The Hartree–Fock weight in 1,4-dioxin, from energy moments

1,4-Dioxin, C₄H₄O₂, is the planar ring O–CH–CH–O–CH–CH, numbered 1 to 6 in that order. The ring atoms lie on a circle in the yz plane, with z pointing from its centre to O1 and numbers increasing from +z towards +y, and outside bonds are radial. Its bonds, and their symmetric copies, are O1–C2 = 1.37, C2–C3 = 1.34 and C–H = 1.09 Å. Ĥ is the Coulomb Hamiltonian of 8 π electrons (36 more are frozen) in 6 orbitals: π₁² π₂² π₃² π₄² of Hartree–Fock (RHF) in cc-pVDZ, and the 2 virtual π combinations closest to the STO-3G space. Its rounded integrals define a finite-basis problem, not the continuum one. Energies are in mEh, with totals counted from E(RHF) = −303.454 Eh. The Fock levels are π₁ −643 (30% each on O1 and O4), π₂ −576 (43% each on O1 and O4), π₃ −397, π₄ −287 (20% each on O1 and O4), π₅ 248 and π₆ 340. Percentages are uncertified weights of orbitals on atoms and, below, of vectors in excitations i → a of the RHF determinant (only the largest are listed).

ψ is the lowest of 33 ¹Ag states (in D₂h), with energy E₀. Bound w = |⟨Φ|ψ⟩|², for the RHF determinant Φ, from its Lanczos coefficients a_k (diagonal) and b_k, which encode its energy moments, and a sharp floor under the second level. Bounds are rounded outwards. Widths are taken from the printed bounds; other table entries, intermediate steps and diagnostics use unrounded values.

As exceptions, (V/D)², the share of the variance and the share of the slack come from the printed numbers.

The second ¹Ag level (44% π₄² → π₅²), rounded down, is β = 343. A verified Cholesky factorization of Ĥ − β plus a rank-one term proves that only ψ lies below it (this step needs the whole matrix, and is not timed below). So w is Φ's whole weight below 343. These are the heaviest excitations in ψ, each with the norm V and mean energy D of its part of ĤΦ, and the first-order weight (V/D)² (all uncertified):
excitation | coupling V | energy D | (V/D)² | weight in ψ
π₃ π₄ → π₅ π₆ | 122 | 994 | 0.015 | 0.028
π₃² → π₅² | 81 | 784 | 0.011 | 0.011
π₄² → π₆² | 74 | 778 | 0.0090 | 0.0083
π₄² → π₅² | 38 | 568 | 0.0045 | 0.0058
π₃² → π₆² | 61 | 948 | 0.0041 | 0.0050

Their V² make up 75% of the variance, b₁² = 206.50². With a₁ = 0, Cantelli's inequality gives w ≥ 343²/(343² + 206.50²) ≈ 0.733. Next, a₂ = 823.59, so the Ritz values are 411.795 ∓ √(411.795² + 206.50²) = −48.88 and 872.47. As E₀ is below the first, averaging (Ĥ − 872.47)² in Φ gives w ≤ (206.50² + 872.47²)/921.35² ≈ 0.947 (Gauss). For the other side, the pivots of the Lanczos matrix minus β start from d₁ = −343, with d₂ = 823.59 − 343 + 206.50²/343 = 604.9. Closing the chain with a* = β + b₂²/d₂ = 343 + 368.99²/604.9 = 568.1 makes β an eigenvalue, with the levels −63.5, 343 and 1112.2 (Gauss–Radau) and the lowest eigenvector (1, −0.3075, 0.1797). No spectrum with these moments has less weight below β (Chebyshev–Markov–Stieltjes), so w ≥ 1/(1 + 0.3075² + 0.1797²) ≈ 0.887.

Repeating this for 6 steps (0.3 ms to find a_k and b_k), the lowest levels also enclose E₀ (Lehmann, Ritz). The last column uses the uncertified w = 0.93063:
k | a_k | b_k | d_k | a* | E₀ ≥ | E₀ ≤ | w ≥ | w ≤ | width/(1 − w)
1 | 0 | 207 | −343 | 219 | −124.4 | 0 | 0.733 | 1 | 3.8
2 | 824 | 369 | 605 | 568 | −63.6 | −48.8 | 0.887 | 0.947 | 0.86
3 | 1644 | 591 | 1076 | 668 | −55.6 | −53.5 | 0.922 | 0.935 | 0.19
4 | 1765 | 703 | 1097 | 793 | −54.54 | −54.16 | 0.9291 | 0.9317 | 0.037
5 | 1548 | 436 | 755 | 595 | −54.363 | −54.316 | 0.93039 | 0.93079 | 0.0058
6 | 1485 | 557 | 891 | 691 | −54.3403 | −54.3332 | 0.930593 | 0.930665 | 0.0010

At k = 3, 66% of the slack is in the lower bound, whose spectrum puts 0.028 at 343. The true second level has 0.00038, and the heaviest excited levels have 0.016 at 556 (24% π₃ π₄ → π₅ π₆), 0.014 at 685 (31% π₄² → π₆²) and 0.016 at 796 (36% π₃² → π₅²), uncertified. Lowering β to 144 or 25 would leave w ≥ 0.900 or 0.785. Knowing E₀ = −54.34 would give Eckart's w ≥ 343/397.34 ≈ 0.863, and Gordon's w ≤ 1/(1 + (54.34/206.50)²) ≈ 0.936, and then [0.9233, 0.9315] at k = 2, [0.9296, 0.9308] at k = 3 and [0.93043, 0.93066] at k = 4.